Three spinless fermions in a box with a barrier, in one dimension

Three spinless fermions (ħ = m = 1) move in the continuum between hard walls at x = ±8, in the potential v(x) = 2χ[−0.25, 0.25], where χ is 1 on its interval and 0 elsewhere. They have the Gaussian repulsion w(r) = 0.5 exp(−4r²). E is the lowest level, and E′ the second level.

Bounds, including those on one-particle levels and Onsager's cost, are rounded outwards (lower ones down, upper ones up). Tabulated gaps come from the printed numbers.

The lowest one-particle levels are:
orbital | free wavenumber | energy to first order in v | certified at least
1 | (1/16)π | 0.01928 + 0.12490 | 0.06355
2 | (1/8)π | 0.07711 + 0.00040 | 0.07747
3 | (3/16)π | 0.17349 + 0.12410 | 0.25733
4 | (1/4)π | 0.30843 + 0.00159 | 0.30987
5 | (5/16)π | 0.48191 + 0.12252 | 0.58810
Dropping w gives E ≥ 0.06355 + 0.07747 + 0.25733 = 0.39835.

Onsager: w is positive definite, so the three particles with countercharges 0.2, 0.1 and 0.2 at −4.75, 0 and 4.75 have energy ≥ 0, self-terms included. In place of their repulsion, v gains 0.2w(|x + 4.75|) + 0.1w(|x|) + 0.2w(|x − 4.75|), at a cost of ½(3 + 0.2² + 0.1² + 0.2²)w(0) + 0.04w(4.75) + 0.04w(9.5) ≤ 0.773. The new levels give E ≥ 0.079 + 0.096 + 0.270 − 0.773 = −0.328, worse than dropping w.

A preliminary trial state gives E ≤ 0.41. Bazley's inequality w ≥ P[P(w + c)⁻¹P]⁻¹P − c holds for any projection P and shift c > 0. If P keeps the orbital products with energy under the cutoff 0.41 + 3c, all others stay at or above 0.41, and a finite matrix gives the bound. Projected singly, the pairs in the orbitals (1,2,3), even or odd under exchange, would trade means for harmonic means:
pair | number | ⟨w⟩ | 1/⟨1/(w + 0.1)⟩ − 0.1
(1,2) odd | 1 | 0.03862 − 0.03859 ≈ 0.00003 | 0.00001
(1,3) odd | 1 | 0.026 − 0.025 ≈ 0.001 | 0.0005
(2,3) odd | 1 | 0.0249 − 0.0237 ≈ 0.0012 | 0.0005
First order is about 0.39835 + 0.00003 + 0.001 + 0.0012 ≈ 0.401. The cutoff 0.71 keeps four states and gives 0.399. The best trial state's main configurations in the first eight orbitals have these uncertified weights.
orbitals | energy | in that matrix's lowest state | in the best trial state
(1,2,3) | 0.06355 + 0.07747 + 0.25733 = 0.39835 | 1.0000 | 1.0000
all others | – | under 0.0005 | under 0.0005

Rayleigh–Ritz gives upper bounds, and gaps are relative to w's effect, 0.00218.
c | cutoff | states | lower | upper | gap | time
0.1 | 0.71 | 4 | 0.3993 | 0.4006 | 60% | 20 ms
0.2 | 1.01 | 10 | 0.39967 | 0.40060 | 43% | 20 ms
0.5 | 1.91 | 40 | 0.40005 | 0.40058 | 24% | 30 ms
1 | 3.41 | 120 | 0.40026 | 0.40056 | 14% | 40 ms
2 | 6.41 | 366 | 0.40038 | 0.40055 | 7.8% | 80 ms
5 | 15.41 | 1583 | 0.400465 | 0.400529 | 2.9% | 1.4 s
At the fixed cutoff 6.41, c = 0.1 gives 0.39963, c = 1 gives 0.40029, c = 2 gives 0.40038 and c = 2.2 gives only the omitted states' 6.41 − 3 × 2.2 = −0.19. Altogether 0.400465 ≤ E ≤ 0.400529. Even without w, the enclosures of the orbital energies would leave a gap of 4.3×10⁻⁵.

The same method encloses the other states.
state | bound without w | main orbitals and weight | lower | upper | minus E
second level | 0.45089 | (1,2,4), over 99% | 0.453267 | 0.453305 | [0.052738, 0.052840]
third level | 0.63075 | (1,3,4), over 99% | 0.63313 | 0.63325 | [0.232601, 0.232785]

Other repulsions give:
w | E | E′ − E
0.05 exp(−4r²) | [0.39858, 0.39863] | [0.05251, 0.05259]
0.125 exp(−4r²) | [0.39890, 0.39896] | [0.05254, 0.05264]
0.25 exp(−4r²) | [0.39941, 0.39949] | [0.05259, 0.05273]
0.75 exp(−4r²) | [0.40129, 0.40157] | [0.05263, 0.05319]